Lehmann's bounds on two ¹A₁ levels of Li₂⁴⁺ beside two charges −1 (centred triangle, R = 0.8 bohr)

Two electrons move in the continuum around fixed point charges: Li(1), Li(2) and X(2) form an equilateral triangle, at a distance R from X(1) at its centre, where R = 0.8. In atomic units Ĥ = h₁ + h₂ + 1/r₁₂, with h = −∇²/2 + 1/r_X(1) − 3/r_Li(1) − 3/r_Li(2) + 1/r_X(2). Energies omit the Coulomb energy among the centres, −2·3/0.8 + 1/0.8 − 2·3/1.386 + 9/1.386 ≈ −4.085. The point group is C2v, with X(1) at (0, 0, 0.20), Li(1) at (0, 0.69, −0.20), Li(2) at (0, −0.69, −0.20) and X(2) at (0, 0, 1.00). In the sector ¹A₁ (totally symmetric), the levels are E₀ ≤ E₁ ≤ …, with each multiplet counted once. Enclose the lowest few together.

Energy bounds are rounded outwards (lower ones and ρ down, upper ones up), and certified gaps are rounded up. The height above E₀ and its percentage come from the printed bounds.

The states of h below −0.431 are counted by the eigenvalues above 1 of its Birman–Schwinger kernel. Expanding that in 2024 Sturmians, with a bound on the rest, shows that eigenvalue number 30 is at most 0.98, so there are only 29: 12×a₁ + 7×b₂ + 7×b₁ + 3×a₂. Gaussian orbitals |i⟩ approximate those, and 3×a₁ + 2×b₂ + a₂ + b₁ more allow for correlation. Bounds on their residuals prove h ≥ Σ eᵢ|i⟩⟨i| − 0.431(1 − P), where P projects on all 36. These are the main ones used below, with their radius about the centre of |charge|, their mean inverse distance from each kind of centre (which shows where they sit) and their e:

orbital | √⟨r²⟩ | ⟨1/r_X(1)⟩ | ⟨1/r_Li(1)⟩ | ⟨1/r_X(2)⟩ | e
1a₁ | 0.903 | 1.23 | 1.80 | 0.70 | −5.026
1b₂ | 0.977 | 1.11 | 1.91 | 0.69 | −4.409
2a₁ | 1.88 | 0.64 | 0.74 | 0.46 | −1.731
3a₁ | 2.2 | 0.58 | 0.61 | 0.50 | −1.396
4a₁ | 2.2 | 0.61 | 0.60 | 0.53 | −1.091
5a₁ | 3.9 | 0.34 | 0.37 | 0.27 | −0.819
6a₁ | 3.4 | 0.37 | 0.36 | 0.40 | −0.759

Without repulsion a configuration has its bare energy, the sum of its e. A state with an electron outside P is only known to lie above −5.026 − 0.431 = −5.457, a ceiling on every bound from these orbitals. Bazley's projection restores part of the repulsion: by Cauchy–Schwarz, 1/r₁₂ is at least the operator that is (Q r₁₂ Q)⁻¹ on a set Q of configurations and 0 elsewhere, so that replacement lowers every level.

Alone in Q, a configuration is lifted by 1/⟨r₁₂⟩, which is less than its true ⟨1/r₁₂⟩, while the others stay at their bare energies. The lowest few are:

sector | configuration | bare | ⟨r₁₂⟩ | bare + 1/⟨r₁₂⟩ | ⟨1/r₁₂⟩
¹A₁ | (1a₁)² | −5.026 − 5.026 = −10.052 | 1.100 | −9.14 | 1.29
¹A₁ | (1b₂)² | −4.409 − 4.409 = −8.818 | 1.184 | −7.97 | 1.31
¹A₁ | 1a₁ 2a₁ | −5.026 − 1.731 = −6.757 | 1.742 | −6.18 | 0.760
¹A₁ | 1a₁ 3a₁ | −5.026 − 1.396 = −6.422 | 2.177 | −5.96 | 0.636
¹A₁ | 1a₁ 4a₁ | −5.026 − 1.091 = −6.117 | 2.182 | −5.66 | 0.609
¹A₁ | 1a₁ 5a₁ | −5.026 − 0.819 = −5.845 | 3.571 | −5.56 | 0.372
¹A₁ | 1a₁ 6a₁ | −5.026 − 0.759 = −5.785 | 3.299 | −5.48 | 0.359

That projection supplies a ρ ≤ Eₙ. Take the lowest n Ritz functions ψ of K correlated Gaussians, with upper bounds λ and residuals r = (Ĥ − λ)ψ. If their matrix of (Ĥ − x)(Ĥ − ρ) has k negative eigenvalues, then at least k levels lie between x and ρ, so Eₙ₋ₖ > x. That is Lehmann's bound. Even with half its kinetic energy, h is certified to stay above −10.8. So with T the electrons' kinetic energy and any s > 0, Ĥ + c ≥ (T + s)/2 for c = 21.6 + s/2. Dividing the product by Ĥ + c gives a weighted bound, in which (ρ + c)μ takes the place of ‖r‖² when x is near λ, for a certified μ ≥ 2⟨r|(T + s)⁻¹|r⟩. For comparison, "one by one" estimates the gap from applying that to single functions from the top down, each taking as its ρ the better of the result for the level above and Bazley's bound on it.

¹A₁ has 15·16/2 (a₁⊗a₁) + 9·10/2 (b₂⊗b₂) + 8·9/2 (b₁⊗b₁) + 4·5/2 (a₂⊗a₂) = 211 configurations. With Q made from the lowest orbitals:

orbitals | size of Q | E₀ ≥ | E₁ ≥ | E₂ ≥
1 | 1 | −9.143 | −8.818 | −6.757
2 | 2 | −9.112 | −7.744 | −6.757
3 | 4 | −9.108 | −7.736 | −6.422
4 | 5 | −9.107 | −7.736 | −6.422
6 | 10 | −9.095 | −7.717 | −6.170
9 | 18 | −9.094 | −7.709 | −6.167
13 | 34 | −9.093 | −7.707 | −6.155
29 | 140 | −9.089 | −7.698 | −6.150
32 | 175 | −9.067 | −7.637 | −6.145
36 | 211 | −9.050 | −7.576 | −6.123

Take n = 2, ρ = −6.123, s = 5 and c = 24.1. In brackets is each Ritz value's gap to its weighted lower bound, with both rounded outwards:

K | λ₀ | λ₁ | seconds
8 | −8.956 (1.020) | −7.336 (1.748) | 0.5
16 | −8.994 (0.185) | −7.411 (0.491) | 1.1
32 | −9.005 (0.043) | −7.425 (0.117) | 2.8
64 | −9.0074 (0.0058) | −7.429 (0.016) | 8.8
128 | −9.00778 (0.00077) | −7.4294 (0.0019) | 29
256 | −9.007824 (0.000094) | −7.42953 (0.00026) | 110

At K = 256, the certified gaps compare with the estimates from the matrix's diagonal alone:

level | ‖r‖²/(ρ − λ) | unweighted gap | μ(ρ + c)/(ρ − λ) | weighted gap | one by one
E₀ | 0.606/2.884824 ≈ 0.21 | 0.22 | 1.50×10⁻⁵·17.977/2.884824 ≈ 9.3×10⁻⁵ | 0.000094 | 0.00016
E₁ | 0.508/1.30653 ≈ 0.39 | 0.39 | 1.85×10⁻⁵·17.977/1.30653 ≈ 0.00025 | 0.00026 | 0.00025

level | leading configurations (uncertified) | best enclosure | height above E₀
E₀ | (1a₁)² 87%, (1b₂)² 12% | [−9.007918, −9.007824] | —
E₁ | (1b₂)² 84%, (1a₁)² 11% | [−7.42979, −7.42953] | [1.578034, 1.578388] (±0.011%)